Moment hierarchy for the spin-1/2 XXZ model on the J₁–J₂ kagome lattice, J = (1, 0.2), Δ = 0.5

Spins 1/2 with Pauli matrices X, Y, Z sit on the infinite J₁–J₂ kagome lattice. Its 2D cell has three sites (A1 to A3), and A2(1,−1) is A2 shifted by (1,−1) cells. Each cell's twelve bonds form two symmetry classes:
class 1, J₁ = 1: A1–A2, A1–A2(1,−1), A1–A3, A1–A3(0,−1), A2–A3, A2–A3(−1,0) (first neighbours, making a connected net)
class 2, J₂ = 0.2: A1–A2(1,0), A1–A2(0,−1), A1–A3(−1,0), A1–A3(1,−1), A2–A3(0,−1), A2–A3(−1,1) (second neighbours, making separate nets)
H = Σ J (XᵢXⱼ + YᵢYⱼ + Δ ZᵢZⱼ) counts each bond once, with Δ = 0.5. Bound the ground-state energy per site, e.

Bounds and proved ranges are rounded outwards (lower ends down, upper ends up). Gaps and percentages come from the printed numbers.

Let t₁, t₂ be the means of ⟨XX + YY⟩ over each class and z₁, z₂ those of ⟨ZZ⟩ over each class. Then e = 2t₁ + 0.4 t₂ + z₁ + 0.2 z₂. Averaged over spin rotations about z, a bond has ⟨XX⟩ = ⟨YY⟩ = t/2. Squares give a first bound. Products are symmetrized, so that anticommuting strings cancel, and a string outside H is bounded by ±1.
Call A1 site 0 and A2, A3, A3(0,−1), A2(1,−1), A2(1,0), A2(0,−1), A3(−1,0), A3(1,−1) sites 1 to 8, with T₁ = X₀X₁+X₀X₂+X₀X₃+X₀X₄+Y₀Y₁+Y₀Y₂+Y₀Y₃+Y₀Y₄, T₂ = X₀X₅+X₀X₆+X₀X₇+X₀X₈+Y₀Y₅+Y₀Y₆+Y₀Y₇+Y₀Y₈, T₃ = Z₀Z₁+Z₀Z₂+Z₀Z₃+Z₀Z₄ and T₄ = Z₀Z₅+Z₀Z₆+Z₀Z₇+Z₀Z₈. For V = 4.68 + T₁ + 0.07 T₂ + 0.67 T₃ + 0.05 T₄,
  0 ≤ V² = 21.9024 + 9.36 T₁ + 0.6552 T₂ + 6.2712 T₃ + 0.468 T₄ + T₁² + 0.14 T₁T₂ + 1.34 T₁T₃ + 0.1 T₁T₄ + 0.0049 T₂² + 0.0938 T₂T₃ + 0.007 T₂T₄ + 0.4489 T₃² + 0.067 T₃T₄ + 0.0025 T₄².
On average T₁ = 4t₁, T₂ = 4t₂, T₃ = 4z₁, T₄ = 4z₂, T₁² ≤ 16 + 4t₁ + 4t₂ − 8z₁, T₁T₂ ≤ 24 + 4t₁, T₁T₃ = −4t₁, T₁T₄ = 0, T₂² ≤ 24 + 4t₂ − 8z₂, T₂T₃ = 0, T₂T₄ = −4t₂, T₃² ≤ 8 + 4z₁ + 4z₂, T₃T₄ ≤ 12 + 4z₁ and T₄² ≤ 12 + 4z₂, so 36.64 t₁ + 6.6124 t₂ + 19.1484 z₁ + 3.6384 z₂ ≥ −45.8052.
Multiplying by 0.05459 gives e ≥ −2.50051 + R, with the remainder R = −0.00018 t₁ + 0.03903 t₂ − 0.04532 z₁ + 0.00138 z₂ (rounded away from zero). Since t₁ ≤ 2, t₂ ≥ −2, z₁ ≤ 1 and z₂ ≥ −1, R ≥ −0.12512. So e ≥ −2.6257.

Any state bounds e from above. These repeat a unit along the given cell vectors, perhaps with commuting or disjoint gates on top, so that interval arithmetic can evaluate them on the infinite lattice.
optimized unit | repeated by | e ≤
three unentangled spins | (1,0) (0,1) | −1.2 + 10⁻⁶
three spins with 12 commuting gates exp(−iθSᶻSᶻ), one a bond, in local axes | (1,0) (0,1) | −1.4485
one 15-site cluster | (2,−3) (1,1) | −1.4297
one 12-site cluster joined by two 4-site gates | (2,0) (0,2) | −1.4992

The matrix ⟨P†Q⟩ over any list of operators is positive semidefinite in every state. A ground state averaged over symmetries keeps its energy, so entries can be equated under translations and 12 point operations, and many vanish or coincide by spin symmetries and time reversal. Optimizing over the remaining entries, or moments, is a semidefinite program, whose dual certificate is verified in interval arithmetic. The list is centred on A1, with 1 included, and reach is the sum of an operator's sites' distances from the centre, in bonds. For example, with A1, A2, A2(1,0), A3 as sites 0 to 3, the matrix's real part includes
P \ Q | X₀ | X₁ | X₂ | iZ₀Y₂ | iZ₀Y₃
X₀ | 1 | (1/2)t₁ | (1/2)t₂ | (1/2)t₂ | (1/2)t₁
X₁ | (1/2)t₁ | 1 | ⟨X₁X₂⟩ | 0 | 0
X₂ | (1/2)t₂ | ⟨X₁X₂⟩ | 1 | −z₂ | 0
iZ₀Y₂ | (1/2)t₂ | 0 | −z₂ | 1 | (1/2)t₁
iZ₀Y₃ | (1/2)t₁ | 0 | 0 | (1/2)t₁ | 1

rung | operators added (how many) | moments | e ≥ | relative gap to −1.4992 | uncertified t₁, t₂, z₁, z₂ | seconds
1 | X, Y, Z to reach 1 (27); H's own bond strings to reach 1 (24) | 14 | −1.9973 | 33% | −0.74, −0.59, −0.25, −0.11 | <0.1
2 | X, Y, Z to reach 3 (201); H's own bond strings to reach 2 (54) | 203 | −1.9409 | 29% | −0.67, −0.56, −0.33, −0.25 | 0.1
3 | other Pauli strings on bonds to reach 1 (48) | 203 | −1.7635 | 18% | −0.67, −0.23, −0.33, −0.05 | 0.2
4 | products of spins two steps apart to reach 2 (360) | 1376 | −1.7280 | 15% | −0.66, −0.24, −0.31, −0.03 | 2
5 | X, Y, Z to reach 6 (771); H's own bond strings to reach 4 (270); other Pauli strings on bonds to reach 4 (540) | 5861 | −1.6982 | 13% | −0.64, −0.29, −0.29, −0.05 | 85

Starting from rung 4's −1.7280, each group of operators is either dropped or extended by one shell, and the extensions' gains were used to choose rung 5:
operators | e ≥ if dropped | next reach (how many) | moments | e ≥ if extended
X, Y, Z | −1.7540 | 4 (351) | 1446 | −1.7229
H's own bond strings | −1.7734 | 3 (162) | 2206 | −1.7251
other Pauli strings on bonds | −1.7501 | 2 (108) | 1475 | −1.7118
products of spins two steps apart | −1.7635 | not run | – | –
Dropping H's own bond strings costs most, 0.0454 or 20% of that rung's gap. Of the extensions that were run, that of other Pauli strings on bonds gains most, 0.0162 or 7.1% of that rung's gap.

Rung 5 raises the −2.6257 worked out above to −1.6982, with a separate certificate that isn't printed. So −1.6982 ≤ e ≤ −1.4992, which is 0.2992 to 0.4982 below the unentangled state's −1.2. Diagonalizing 12 sites with periods (2,0) (0,2) gives an uncertified −1.6408. Minimizing and maximizing a mean under rung 4 and e ≤ −1.4992 bounds it too.
symmetry-averaged mean | rung 5, uncertified | best trial state | proved range
t₁ | −0.640 | −0.563 | −0.667 to −0.486
t₂ | −0.286 | −0.367 | −0.588 to 0.435
z₁ | −0.293 | −0.222 | not run
z₂ | −0.050 | −0.021 | −0.315 to 0.412
XX on A1–A1(1,0) (2 steps) | 0.236 | not run | −0.330 to 0.557
XX on A1–A1(0,1) (2 steps) | 0.243 | not run | −0.086 to 0.502
XX on A1–A1(1,−2) (3 steps) | 0.158 | not run | −0.518 to 0.653
XX on A1–A2(2,0) (3 steps) | −0.100 | not run | not run
XX on A1–A3(0,2) (4 steps) | −0.074 | not run | not run

At other values of Δ, rung 4 and a state with commuting gates, its repeating unit and angles chosen afresh for each row, give these bounds, beside the rung's uncertified means:
Δ | e ≥ | e ≤ | relative gap | t₁ | t₂ | z₁ | z₂ | XX on A1–A1(1,0)
−0.1 | −1.3736 | −1.2559 | 9.4% | −0.63 | −0.42 | −0.25 | 0.01 | 0.37
0.1 | −1.4823 | −1.3109 | 13% | −0.65 | −0.34 | −0.29 | 0.01 | 0.30
0.3 | −1.6022 | −1.3761 | 16% | −0.65 | −0.28 | −0.31 | −0.01 | 0.25
0.7 | −1.8575 | −1.5261 | 22% | −0.66 | −0.22 | −0.32 | −0.05 | 0.20
0.9 | −1.9904 | −1.6077 | 24% | −0.65 | −0.19 | −0.32 | −0.07 | 0.18
1.3 | −2.2687 | −1.8370 | 24% | −0.64 | −0.15 | −0.33 | −0.12 | 0.14